Rydberg blockade on a 20-site patch of the triangular lattice, at detuning Δ = 1

20 atoms sit on a triangular grid of spacing 1 (dots are empty):
 .   1   2   .   .
   3   4   .   .
 .   5   6   .   7
   8   9  10  11
12  13  14  15   .
   .  16  17  18
 .   .   .  19  20
A radius of 1.3 blockades 38 pairs. No such pair may be doubly excited. In units of half the Rabi frequency, H = −Σ σˣᵢ − Δk on the allowed configurations, where k counts excited atoms and Δ = 1. Bound the lowest energy E₀.

Bounds, including those on Hψ/ψ, ⟨k⟩ and the cliques' levels, are rounded outwards (lower ones down, upper ones up). Widths come from the printed bounds.

Keeping the blockade only inside the cliques {1,2,4}, {3}, {5,6,9}, {7}, {8,12,13}, {10,11,15}, {14,16,17}, {18,19,20} enlarges the space, which can only lower the energy. Each clique is then a superatom whose drive grows as √size, with lowest level −(1 + √(1 + 4×3))/2 > −2.303 and −(1 + √(1 + 4×1))/2 > −1.619, so E₀ ≥ −6×2.303 − 2×1.619 = −17.056.

Off-diagonal elements are ≤ 0, so E₀ ≥ min Hψ/ψ for any ψ > 0 (Barta). The N(k) configurations with k excitations leave at most F(k) atoms free to be excited. Take ψ = 0.84ᵏ. Then Hψ/ψ (last column) is lowest for an excited set that leaves the most free:
k | N | such a set | its free atoms | F | −k/0.84 − k − 0.84F ≥
0 | 1 | {} | {1…20} | 20 | −16.8
1 | 20 | {7} | {1…6,8,9,10,12…20} | 18 | −17.32
2 | 152 | {2,3} | {6…20} | 15 | −16.99
3 | 563 | {2,3,7} | {6,8,9,10,12…20} | 13 | −17.5
4 | 1085 | {2,3,6,7} | {8,12…20} | 10 | −17.17
5 | 1079 | {2,3,6,7,8} | {14…20} | 7 | −16.84
6 | 522 | {2,3,6,7,8,16} | {15,18,19,20} | 4 | −16.51
7 | 106 | {2,3,6,7,8,15,16} | {19,20} | 2 | −17.02
8 | 6 | {2,3,6,7,8,15,16,19} | {} | 0 | −17.53
So this ψ gives E₀ ≥ −17.53. From above, ψ = 0.9ᵏ weights the rows by N×0.81ᵏ ≈ 1, 16.2, 99.7, 299, 467, 376, 147, 24.2, 1.11. The unrounded weights give ⟨k⟩ ≥ 4.137, so E₀ ≤ −(1 + 2/0.9)⟨k⟩ ≤ −13.33.

Now let ψ be any function of k. Barta gives E₀ ≥ −16.94 if every ratio r(k) = ψ(k+1)/ψ(k) has F(k)r(k) ≤ 16.94 − k − k/r(k−1). Rounding each down:
  r(0) = 16.94/20 → 0.847
  r(1) = (16.94 − 1 − 1/0.847)/18 → 0.819
  r(2) = (16.94 − 2 − 2/0.819)/15 → 0.833
  r(3) = (16.94 − 3 − 3/0.833)/13 → 0.795
  r(4) = (16.94 − 4 − 4/0.795)/10 → 0.79
  r(5) = (16.94 − 5 − 5/0.79)/7 → 0.801
  r(6) = (16.94 − 6 − 6/0.801)/4 → 0.862
  r(7) = (16.94 − 7 − 7/0.862)/2 → 0.909
and finally 16.94 − 8 − 8/0.909 ≈ 0.14 ≥ 0. This is a tridiagonal eigenproblem with squared off-diagonals (k+1)F(k) = 20, 36, 45, 52, 50, 42, 28, 16. Rayleigh's upper bound replaces F(k) by its mean (k+1)N(k+1)/N(k), giving 20, 2²×152/20 ≈ 30.4, 3²×563/152 ≈ 33.3, 4²×1085/563 ≈ 30.8, 5²×1079/1085 ≈ 24.9, 6²×522/1079 ≈ 17.4, 7²×106/522 ≈ 9.95, 8²×6/106 ≈ 3.62.

Barta's and Rayleigh's bounds, each optimized separately, with parameters counted after symmetry and widths relative to the 6.3018 that driving provably gains below −8:
  ψ(k), from the two tridiagonal eigenvalues (8 parameters): [−16.9333, −13.3976], 56%
  a factor per excited atom (20 parameters, 0.1 s): [−16.1645, −14.2497], 30%
  × a function of k (27 parameters): [−15.6466, −14.2569], 22%
  × a factor per free atom (43 parameters, 0.5 s): [−14.5958, −14.2962], 4.8%
  × pair factors at distance 2 in the blockade graph (84 parameters, 3 s): [−14.4629, −14.2986], 2.6%
  eigenvector (all 3534 configurations): [−14.3019, −14.3018]

Elsewhere ψ(k) gives [−4.45, −4.05] at Δ = −4, [−12.61, −9.95] at Δ = 0, [−22.35, −18.54] at Δ = 2 and [−160.80, −160.18] at Δ = 20. For large Δ the ends approach −8Δ − 16/Δ and −8Δ − 3.62/Δ.